Lower bounds from spin-reflection positivity for 2-phenylbutadiene in the Hubbard model

The molecule is C₁₀H₁₀, with the SMILES C=CC(=C)c1ccccc1. Its 10 carbons, numbered in that order, have one π orbital each, and the 10 bonds are 1–2–3–4, 5–6–7–8–9–10, 3–5 and 5–10. The Hamiltonian is H = −t Σ hᵢⱼ + U Σ nᵢ↑nᵢ↓, where hᵢⱼ = Σσ (c†ᵢσ cⱼσ + h.c.) hops along a bond. Here t = 1 and U = 8, so energies are in units of t.

E(M) is the lowest energy of this finite lattice model with 10 π electrons and Sᶻ = M, that is, with total spin at least M. We certify these energies and the spin gap.

Bounds are rounded outwards (lower ones down, upper ones up), unless marked ≈. Differences and percentages come from the printed numbers, and errors marked < are rounded up.

Atoms 1, 3, 6, 8 and 10 form one sublattice, against five in the other, and we start from half the difference, M = 0. Exchange particles and holes for the down spins, with a sign on one sublattice. A state becomes a 252×252 matrix W, indexed by the occupations a of five up electrons and b of five down holes. H acts as L(W) = TW + WT + D∘W, where T is the spinless hopping, ∘ multiplies entries, and D(a, b) = 40 − 8a·b. The cross term is minus a Gram matrix.

Replacing a Hermitian W by |W| can't raise that term and changes no other, so some lowest state has W₀ ⪰ 0 (Lieb). If W ≻ 0 and L(W) ⪰ eW, then E(0) tr(W₀W) = tr(W₀L(W)) ≥ e tr(W₀W). This matrix form of Barta's bound needs only 252×252 factorizations for 63,504 amplitudes. The Hückel levels are ±2.214, ±1.675, ±1 (twice) and ±0.539. W = 1 has L(W) = 2T, so the lowest five give e ≈ 2×(−6.428) = −12.856. The best determinant found gives −2.45412 and a converged Lanczos vector −3.33271. Errors below are measured from the latter, as shares of the correlation energy between the two, 0.87859.

The matrix exp(−βT) is a projected spin-density-wave state, and multiplying its entries by exp(−gD), a Gutzwiller factor, keeps it positive. With tr W² = 1 and δ = 10⁻⁷ added to the diagonal, the largest e and the Rayleigh quotient bracket E(0) (a dash is below −100):

β | g = 0 | g = 0.05 | g = 0.1 | g = 0.2 | g = 0.3
0.1 | [−8.4, −1.7] | [−9.8, −1.2] | [−10.7, −0.9] | [−11.9, −0.4] | [−12.4, −0.1]
0.2 | [−5.1, −2.59] | [−7.1, −2.1] | [−8.8, −1.6] | [−10.9, −0.8] | [−12.0, −0.3]
0.3 | [−12.1, −2.64] | [−5.0, −2.64] | [−7.1, −2.1] | [−10.0, −1.1] | [−11.5, −0.5]
0.5 | [−48, −1.3] | [−10.9, −2.73] | [−4.6, −2.80] | [−8.4, −1.7] | [−10.6, −0.8]
1 | [–, 3.1] | [−35, −0.9] | [−9.9, −2.73] | [−6.2, −2.60] | [−9.1, −1.4]
2 | [–, 6.4] | [−59, 1.5] | [−21, −1.5] | [−10.7, −2.81] | [−9.1, −1.8]

The best lower bound here, at β = 0.5 and g = 0.1, errs by 144%, and the best upper bound, at β = 2 and g = 0.2, by 59%. Lanczos vectors grown from W = 1 needn't be positive, so δ is tuned for their lower bounds.

steps | least eigenvalue of W | δ | E(0) ≥ | error | E(0) ≤ | error
4 | 6×10⁻⁵ | 0.03 | −4.95 | 184% | −2.761 | 65%
8 | −0.02 | 0.1 | −6.18 | 324% | −3.160 | 20%
12 | −0.007 | 0.03 | −6.06 | 310% | −3.292 | 4.6%
16 | −5×10⁻⁴ | 0.01 | −6.05 | 309% | −3.3264 | 0.72%
24 | −2×10⁻⁴ | 0.003 | −5.29 | 223% | −3.33263 | 0.0091%
32 | −10⁻⁶ | 10⁻⁴ | −3.56 | 26% | −3.33271 | <0.002%

After 112 Lanczos steps, W's eigenvalues begin 0.452, 0.366, 0.287, 0.234 and 0.222. With δ = 10⁻⁹ it proves −3.33273 ≤ E(0) ≤ −3.33271, in 0.8 s. Other sectors go the same way.

M | size of W | free electrons | E(M) ≥ | E(M) ≤ | E(M) − E(M − 1)
0 | 252 | −12.856 | −3.3328 | −3.3327 | –
1 | 210 | −11.778 | −3.0739 | −3.0738 | [0.2588, 0.2590]
2 | 120 | −9.778 | −2.6825 | −2.6824 | [0.3913, 0.3915]
3 | 45 | −7.778 | −1.9952 | −1.9951 | [0.6872, 0.6874]
4 | 10 | −4.428 | −1.1313 | −1.1312 | [0.8638, 0.8640]
5 | 1 | 0.000 | 0.0000 | 0.0000 | [1.1312, 1.1313]

So the ground state is a singlet, and the lowest state of higher spin is 0.2588 to 0.2590 above it, against 1.078 for free electrons.